Stability against breakup of a negative biexciton with hole mass 1 and electron masses 10, 1 and 1

Five point charges move in continuous three-dimensional space, with H = Σ pᵢ²/2mᵢ + Σᵢ<ⱼ qᵢqⱼ/rᵢⱼ and ħ = 1. Particles 1 to 5 have charges −1, +1, +1, −1, −1 and masses 10, 1, 1, 1, 1. E is the bottom of the spectrum, at zero total momentum, with identical particles symmetric in space. Labels such as 12 name groups of particles. Is there a bound state, and by how much?

All bounds are rounded outwards (lower ones down, upper ones up). Percentages come from the printed numbers and, except the first trial function's, are rounded down.

By the HVZ theorem the continuum starts at the lowest breakup into two fragments. A trial energy proves binding only against lower bounds on those. A fragment with no attraction counts as 0, and a pair with attraction −g/r and ν = 1/mᵢ + 1/mⱼ has −g²/(2ν). Triples are bounded below by a verified local energy (Barta) or by their pairs, and quadruples by a splitting into triples or by H₂'s clamped-nuclei curve. Upper bounds come from Gaussians or from their own breakups. Rounded outwards:
12, 13: g = 1, ν = 1.1, energy [−0.45455, −0.45454]
24, 25, 34, 35: g = 1, ν = 2, energy −0.25
123: [−0.47997, −0.47748], at least 5.0% below its pair 12
124, 125, 134, 135: [−0.45526, −0.45454], not shown to be below its pair 12
234, 235: [−0.26380, −0.26200], at least 4.8% below its pair 24
245, 345: [−0.26380, −0.26200], at least 4.8% below its pair 24
1234, 1235: [−0.84149, −0.73597]
1245, 1345: [−0.48946, −0.45454]
2345: [−0.57011, −0.51600]

The breakups, up to symmetry, are:
fragments | their charges | energy
1234 + 5 | 0, −1 | [−0.84149, −0.73597]
245 + 13 | −1, 0 | [−0.71835, −0.71654]
124 + 35 | −1, 0 | [−0.70526, −0.70454]
2345 + 1 | 0, −1 | [−0.57011, −0.51600]
123 + 45 | +1, −2 | [−0.47997, −0.47748]
1245 + 3 | −2, +1 | [−0.48946, −0.45454]
234 + 15 | +1, −2 | [−0.26380, −0.26200]
145 + 23 | −3, +2 | 0
The lowest is 1234 + 5.

A first trial function is exp(−Σ aᵢⱼrᵢⱼ²), with a₁₂ = a₁₃ = 0.10, a₂₄ = a₂₅ = a₃₄ = a₃₅ = 0.013 and the rest zero. Its kinetic energy is (3/2)Σaν ≈ (3/2)(2 × 0.10 × 1.1 + 4 × 0.013 × 2) ≈ 0.486. Each ⟨1/r⟩ is √(8/(πΩ)), where Ω is the pair's resistance in a network of conductances aᵢⱼ: Ω₁₂ = Ω₁₃ = 8.968, Ω₁₄ = Ω₁₅ = 43.46, Ω₂₃ = 15.87, Ω₂₄ = Ω₂₅ = Ω₃₄ = Ω₃₅ = 42.43, Ω₄₅ = 76.92. The potential energy is −2 × 0.5329 + 2 × 0.2421 + 0.4006 − 4 × 0.2450 + 0.1819 ≈ −0.979. The total, about −0.493, is 41% short of −0.84149.

Sums of such Gaussians, symmetrized and with every aᵢⱼ locally optimized as a random search adds terms, under a growing cap on their widths, give in ball arithmetic the upper bounds U. Margins are relative, and rounded down.
Gaussians | U | margin below −0.84149 | below −0.73597 (no proof) | seconds
1 | −0.617 | −26.7% | −16.2% | 0.03
4 | −0.712 | −15.4% | −3.26% | 0.1
12 | −0.744 | −11.6% | 1.09% | 0.7
35 | −0.75401 | −10.4% | 2.45% | 2.2
100 | −0.75631 | −10.2% | 2.76% | 6.1
300 | −0.75671 | −10.1% | 2.81% | 38

The best U is 0.021 below the fragments' own upper bound, but two upper bounds prove nothing. Binding stays unproved until 1234 + 5 can be shown to lie above −0.75671. A separate splitting of H into triples gives E ≥ −1.1324, so the binding energy is at most 0.397.

In the last trial state (⟨1/r⟩ is rounded so as to raise the energy, and ⟨r⟩ is uncertified):
pairs | qᵢqⱼ | ⟨1/r⟩ | ⟨r⟩ | ⟨r⟩ of the pair alone
12, 13 | −1 | 0.65387 | 2.58 | 1.65
14, 15 | +1 | 0.25891 | 5.23 | –
23 | +1 | 0.33908 | 3.88 | –
24, 25, 34, 35 | −1 | 0.30847 | 5.11 | 3.00
45 | +1 | 0.17133 | 7.44 | –